Closed-form bounds for a C₂₀H₁₆ hydrocarbon with three hexagons in the Hubbard model

The molecule is C₂₀H₁₆, with the SMILES C=Cc1cccc(C=Cc2cccc3ccccc23)c1. Its 20 carbons, numbered in that order, have one π orbital each, and the 22 bonds are 1–2–…–19, 3–20, 7–20, 10–19 and 14–19. The Hamiltonian is H = −t Σ hᵢⱼ + U Σ nᵢ↑nᵢ↓, where hᵢⱼ = Σσ (c†ᵢσ cⱼσ + h.c.) hops along a bond. Here t = 1 and U = 6, so energies are in units of t.

We bracket E₀, the lowest energy of this finite lattice model with 20 π electrons, from the bond graph and its spectrum. Working figures are rounded, while bounds come from interval arithmetic.

Bounds are rounded outwards (lower ones down, upper ones up), and working figures to the nearest. Gaps and percentages come from the printed bounds.

The graph is bipartite, with the 10 atoms 1, 3, 5, 7, 9, 11, 13, 15, 17 and 19 on one sublattice and 10 on the other, so by Lieb's theorem the ground state has spin 0. Its adjacency matrix A has no zero eigenvalues, and the eigenvalues are ±x, where y = x² solves y¹⁰ − 22y⁹ + 202y⁸ − … + 36 = 0. So x = 2.37713, 2.21675, 1.77146, 1.57951, 1.41421, 1.19920, 1, 0.86078, 0.67162 and 0.41506. Dropping the repulsion gives E₀ ≥ −2Σx ≥ −27.012.

At half filling the repulsion equals 3Σ(nᵢ − 1)². Give each atom all of its repulsion and half of each hop. Its d neighbours act as one orbital with hopping √d/2, so that star's lowest energy is 1.5 − √(2.25 + d). With one of degree 1, 14 of degree 2 and five of degree 3, E₀ ≥ −0.3028 − 14×0.5616 − 5×0.7913 = −12.1217.

Langer and Mattis's bound splits H − 30 by spin, into two copies of Tσ + 1.5Σsᵢ(nᵢσ − ½), where Tσ is one spin's hopping and sᵢ = 2nᵢ,−σ − 1 = ±1 is conserved. With s the diagonal matrix of those signs, each is at least −½tr√(A² + 2.25 − 1.5(As + sA)). Changing sign on one sublattice reverses only the last term, so by concavity it can be dropped:
E₀ ≥ 30 − tr√(A² + 2.25) ≈ 30 − 2(2.8108 + 2.6766 + 2.3212 + 2.1783 + 2.0616 + 1.9204 + 1.8028 + 1.7294 + 1.6435 + 1.5564) = −11.4020, and the certified bound is E₀ ≥ −11.402.

Counting closed walks avoids the eigenvalues. From tr A² = 44, Jensen's inequality gives E₀ ≥ 30 − 20√(11/5 + 2.25) ≥ −12.191. The graph has 22 bonds, 29 two-bond paths, 38 three-bond paths, five three-armed stars and three 6-cycles, so tr A⁴ = 2×22 + 4×29 = 160 and tr A⁶ = 2×22 + 12×29 + 6×38 + 12×5 + 12×3 = 716. The Gauss rule with these moments of y = x² has nodes at the roots of 79y² − 455y + 369, 0.9766 and 4.7829, with weights 13.5717 and 6.4283. It can only overestimate √(y + 2.25), whose fourth derivative is negative, so E₀ ≥ −11.427, which recovers 97% of the 0.789 that Jensen lost.

For upper bounds, let the two spins fill the negative levels of −A with opposite staggered potentials ±Δ. At Δ = 2.7, with ω = √(x² + Δ²), each eigenvalue ±x contributes −x²/ω to the hopping energy and Δ/ω to the total staggered moment.

x | eigenvalues | ω | x²/ω | Δ/ω
2.37713 | 2 | 3.59732 | 1.57082 | 0.75056
2.21675 | 2 | 3.49342 | 1.40664 | 0.77288
1.77146 | 2 | 3.22925 | 0.97176 | 0.83611
1.57951 | 2 | 3.12807 | 0.79757 | 0.86315
1.41421 | 2 | 3.04795 | 0.65618 | 0.88584
1.19920 | 2 | 2.95433 | 0.48677 | 0.91391
1.00000 | 2 | 2.87924 | 0.34731 | 0.93775
0.86078 | 2 | 2.83389 | 0.26146 | 0.95275
0.67162 | 2 | 2.78228 | 0.16212 | 0.97043
0.41506 | 2 | 2.73172 | 0.06306 | 0.98839

The hopping energy is −13.44738, and the moment per atom is m = 0.887177. Each atom's double occupancy is (1 − mᵢ²)/4, and uneven moments only lower the total, so this spin-density wave's repulsion is at most 30(1 − m²) ≈ 6.38751, and E₀ ≤ −7.059. A self-consistent unrestricted determinant reaches −7.078, with |n↑ − n↓| = 0.94 (1), 0.89 (2, 4, 5, 6, 8, 9, 11, 12, 13, 15, 16, 17, 18, 20) and 0.84 (3, 7, 10, 14, 19) on the atoms in brackets.

A product of singlets puts the six-electron ground state on the hexagons {3, 4, 5, 6, 7, 20} and {10, 11, 12, 13, 14, 19} (at most −2.6485 each) and the two-electron one on 1–2, 8–9, 15–16 and 17–18 (3 − √13 = −0.6056 each). The other six bonds average to zero, so E₀ ≤ −7.719.

With the product of singlets, −11.402 ≤ E₀ ≤ −7.719, a gap of 48% of that state's binding energy from separate atoms. Redoing the closed-form constructions at other U, with Δ retuned (to 0, the free determinant, for U ≤ 2), gives:

U | E₀ ≥ | ≤ spin-density wave | ≤ product of singlets | gap to the best of these
0.5 | −24.662 | −24.511 | −21.612 | 0.62%
1 | −22.598 | −22.011 | −19.448 | 2.7%
2 | −19.198 | −17.011 | −15.763 | 13%
4 | −14.458 | −10.151 | −10.651 | 36%
8 | −9.320 | −5.381 | −5.984 | 56%
16 | −5.225 | −2.734 | −3.105 | 68%